Two-electron density-matrix bounds for triplet CF⁻ at 2.9 Å, (10e, 7o)

The bond is stretched from 1.43 to 2.9 Å. H is the Coulomb Hamiltonian of 10 electrons in the 7 natural orbitals of a ³A₂ CASSCF/cc-pVDZ solution, with 3 inner orbitals (3 a₁) kept full. This finite model is defined by its integrals in double precision, and its lower bounds say nothing about the continuum.

Orbitals (C2v labels; main atomic weights; outer means beyond the valence shells):
1 (a₁): σ; C 2s 85%, F 2s 14%
2 (b₁), 3 (b₂): F 2pπ
4 (a₁): F 2pσ
5 (b₁), 6 (b₂): C 2pπ
7 (a₁): outer F pσ

The determinant Φ with occupations |2222110⟩ and unpaired spins up lies at −137.0720 hartree. E is H's lowest triplet eigenvalue, in millihartree (mEh) from there, and −E will be called the correlation energy. How closely does each positivity condition bound E, and what does it forbid?

Energy bounds are rounded outwards (lower ones down, upper ones up). The gaps and percentages that follow come from the printed numbers, and are rounded up where marked ≤ and down where marked ≥.

⟨H⟩ is linear in the one- and two-electron density matrices (the moments), so its minimum under conditions that every state obeys is a lower bound, here certified in interval arithmetic. The minimizing moments are called the optimum. With annihilators a, occupations n = a†a and their total N, ⟨B†B⟩ ≥ 0 for any linear combination B of monomials aa (D), a†a† (Q) or a†a (G). For aaa (T1) or a†aa (T2), the three-electron terms cancel in ⟨B†B + BB†⟩ ≥ 0. With S_z = S = 1, the sum rules are ⟨X(N↑ − 6)⟩ = ⟨X(N↓ − 4)⟩ = ⟨XS₊⟩ = 0 for X = 1 or a†a. They fix 15 ↑↑, 24 ↑↓ and 6 ↓↓ electron pairs, and 0, 3 and 3 hole pairs. The 503 distinct moments fill blocks of these sizes.
operators | A₁ | A₂ | B₁ | B₂
D, Q, ΔS_z = 0 | 17 | 8 | 12 | 12
D, Q, ΔS_z = ±1 | 5 | 4 | 6 | 6
G, ΔS_z = 0 | 34 | 16 | 24 | 24
G, ΔS_z = ±1 | 17 | 8 | 12 | 12
T1, ΔS_z = ±1/2 | 39 | 36 | 36 | 36
T1, ΔS_z = ±3/2 | 7 | 12 | 8 | 8
T2, ΔS_z = ±1/2 | 138 | 108 | 122 | 122
T2, ΔS_z = ±3/2 | 39 | 36 | 36 | 36

H couples Φ by V = 191 mEh to a function with occupations |2220112⟩ that lies Δ = 2089 above it, so those two alone reach about Δ/2 − √(V² + Δ²/4) = −17. Full CI (56 ³A₂ functions) gives a state Ψ with the leading weights |2222110⟩ 0.9916, |2220112⟩ 0.0081 and occupations 2.000, 2.000, 2.000, 1.984, 1.000, 1.000, 0.017. Ψ proves E ≤ −17.9156 and is numerically exact, so a lower bound's gap to that is its own slack. Among cheaper upper bounds, CISD (31 functions) gives −17.9007 and CISDT (51 functions) gives −17.9156, with excitations counted by orbital occupations.

In the ladder, Pauli caps each spin orbital at one electron. An eigenvalue is the least value of a condition's mean square over B with coefficients of norm 1, and the last column has those below −10⁻⁵ of the next two conditions, at each optimum.
conditions | E ≥ | gap | gap over −E | seconds | eigenvalues
D | −10133 | 10115.0844 | 56460% | 0.1 | Q −4.0, G −15
D+Pauli | −8808 | 8790.0844 | 49064% | 0.1 | Q −1.0, G −7.1
DQ | −26.45 | 8.5344 | 48% | 0.2 | G −0.051, T1 −0.029
DG | −18.846 | 0.9304 | 5.2% | 0.3 | Q −0.0050, T1 −0.0046
DQG | −17.9433 | 0.0277 | 0.15% | 0.3 | T1 −0.00004, T2 −0.00013
DQG+T1 | −17.9254 | 0.0098 | 0.055% | 0.5 | T2 −0.00004
DQG+T2 | −17.9157 | 0.0001 | ≤ 0.00056% | 2.4 | –
DQG+T1+T2 | −17.9157 | 0.0001 | ≤ 0.00056% | 2.6 | –

D alone lets orbital 4 [F 2pσ] hold 4.06 electrons, and Pauli closes 13% of the D gap.

The D+Pauli optimum violates Q, for example on orbitals 2 [F 2pπ] and 5 [C 2pπ]. For B = a†₂↑a†₅↑, B†B = (1−n₂↑)(1−n₅↑) = 1 − n₂↑ − n₅↑ + n₂↑n₅↑ has the rounded mean 0.000 in Ψ, but −1.000 in that optimum. In all, Q closes 99.9% of the D+Pauli gap. Imposing this inequality alone gains next to nothing. All of Q on these 2 orbitals gains next to nothing.

The DQ optimum violates G, for example on orbital 7 [outer F pσ]. For B = a†₇↑a₇↓, B†B = (1−n₇↑)n₇↓ = n₇↓ − n₇↑n₇↓ has the rounded mean 0.000 in Ψ, but −0.005 in that optimum. In all, G closes 99.7% of the DQ gap. Imposing this inequality alone gives E ≥ −25.08, or 16% of the gain from G.

The DG optimum violates Q, for example on orbitals 2 [F 2pπ], 4 [F 2pσ] and 7 [outer F pσ]. Take B₁ = a†₇↑a†₇↓, B₂ = a†₄↑a†₄↓ and B₃ = a†₂↑a†₂↓.
rounded mean of | Ψ | DG
B₁†B₁ = (1−n₇↑)(1−n₇↓) = 1 − n₇↑ − n₇↓ + n₇↑n₇↓ | 0.9916 | 0.9907
B₂†B₂ = (1−n₄↑)(1−n₄↓) = 1 − n₄↑ − n₄↓ + n₄↑n₄↓ | 0.0081 | 0.0078
B₃†B₃ = (1−n₂↑)(1−n₂↓) = 1 − n₂↑ − n₂↓ + n₂↑n₂↓ | 0.0000 | −0.0002
B₁†B₂ = a₇↓a₇↑a†₄↑a†₄↓ = a†₄↑a†₄↓a₇↓a₇↑ | −0.0893 | −0.0905
B₁†B₃ = a₇↓a₇↑a†₂↑a†₂↓ = a†₂↑a†₂↓a₇↓a₇↑ | −0.0070 | −0.0129
B₂†B₃ = a₄↓a₄↑a†₂↑a†₂↓ = a†₂↑a†₂↓a₄↓a₄↑ | 0.0006 | −0.0014
The last column's −0.0002 for B₃ is already impossible, and the cross terms make it worse. For B = B₁ + 7B₂ + 7B₃, ⟨B†B⟩ = 0.9907 + 49×0.0078 − 49×0.0002 − 14×0.0905 − 14×0.0129 − 98×0.0014 = −0.2217, against 0.0991 in Ψ. In all, Q closes 97% of the DG gap. Imposing this 3×3 block alone gives E ≥ −18.599, or 27% of the gain from Q. All of Q on these 3 orbitals gives E ≥ −18.575, or 30% of that gain.

The DQG optimum violates T1, for example on orbitals 1 [σ] and 5, 6 [C 2pπ]. For B = a₆↓a₅↓a₁↓ (braces are anticommutators), {B†, B} = n₁↓n₅↓n₆↓ + (1−n₁↓)(1−n₅↓)(1−n₆↓) = 1 − n₁↓ − n₅↓ − n₆↓ + n₁↓n₅↓ + n₁↓n₆↓ + n₅↓n₆↓ has the mean 0.00006 in Ψ, but −0.00003 in that optimum. In all, T1 closes 65% of the DQG gap. Imposing this inequality alone gives E ≥ −17.9406, or 15% of the gain from T1. All of T1 on these 3 orbitals gives E ≥ −17.9399, or 19% of that gain.

The DQG optimum violates T2, for example on orbitals 1 [σ] and 2, 3 [F 2pπ]. Take B₁ = a†₂↑a₃↓a₁↑ and B₂ = a†₁↓a₃↓a₂↓.
rounded mean of | Ψ | DQG
{B₁†, B₁} = n₁↑(1−n₂↑)n₃↓ + (1−n₁↑)n₂↑(1−n₃↓) = n₂↑ − n₁↑n₂↑ + n₁↑n₃↓ − n₂↑n₃↓ | 0.000051 | 0.000083
{B₂†, B₂} = (1−n₁↓)n₂↓n₃↓ + n₁↓(1−n₂↓)(1−n₃↓) | 0.000070 | 0.000001
{B₁†, B₂} = [n₃↓ + (1−n₃↓)]a†₁↑a†₁↓a₂↓a₂↑ = a†₁↑a†₁↓a₂↓a₂↑ | 0.000052 | 0.000049
In the last column the cross term's size exceeds the Cauchy–Schwarz limit √(0.000083×0.000001) = 0.000009. For B = B₁ − 2B₂, ⟨B†B + BB†⟩ = 0.000083 + 4×0.000001 − 4×0.000049 = −0.000109, against 0.000123 in Ψ. In all, T2 closes 99.6% of the DQG gap. Imposing this 2×2 block alone gives E ≥ −17.9419, or 5.1% of the gain from T2. All of T2 on these 3 orbitals gives E ≥ −17.9403, or 11% of that gain.

T2 closes 99% of the DQG+T1 gap. Its eigenvalue −0.00004 at that optimum belongs to B = 0.51 n₇↓a₄↑ + 0.35 n₇↑a₄↑ − 0.31 n₁↓a₄↑ − 0.31 n₅↓a₄↑ − 0.31 n₆↓a₄↑ + …

The optima's moments, here and above, are uncertified. In this selection, n with no arrow counts both spins, and S is an orbital's spin.
rounded mean of | Ψ | DQG+T1+T2 | DQG+T1 | DQG | DQ
n₁ | 2.000 | 2.000 | 2.000 | 2.000 | 1.998
n₂, n₃ | 2.000 | 2.000 | 2.000 | 2.000 | 1.968
n₄ | 1.984 | 1.984 | 1.984 | 1.984 | 1.974
n₅, n₆ | 1.000 | 1.000 | 1.000 | 1.000 | 1.032
n₇ | 0.017 | 0.017 | 0.017 | 0.017 | 0.026
a†₇↑a†₇↓a₄↓a₄↑ | −0.089 | −0.089 | −0.089 | −0.089 | −0.118
a†₇↑a†₇↓a₁↓a₁↑ | −0.007 | −0.007 | −0.008 | −0.008 | −0.023
a†₇↑a†₇↓a₂↓a₂↑ | −0.007 | −0.007 | −0.007 | −0.007 | −0.011
S₅·S₆ | 0.250 | 0.250 | 0.250 | 0.250 | 0.233

So −17.9157 ≤ E ≤ −17.9156. CISD provably holds at least 17.9007/17.9433 ≥ 99.7% of the correlation energy by DQG, and 17.9007/17.9157 ≥ 99.9% by DQG+T1+T2.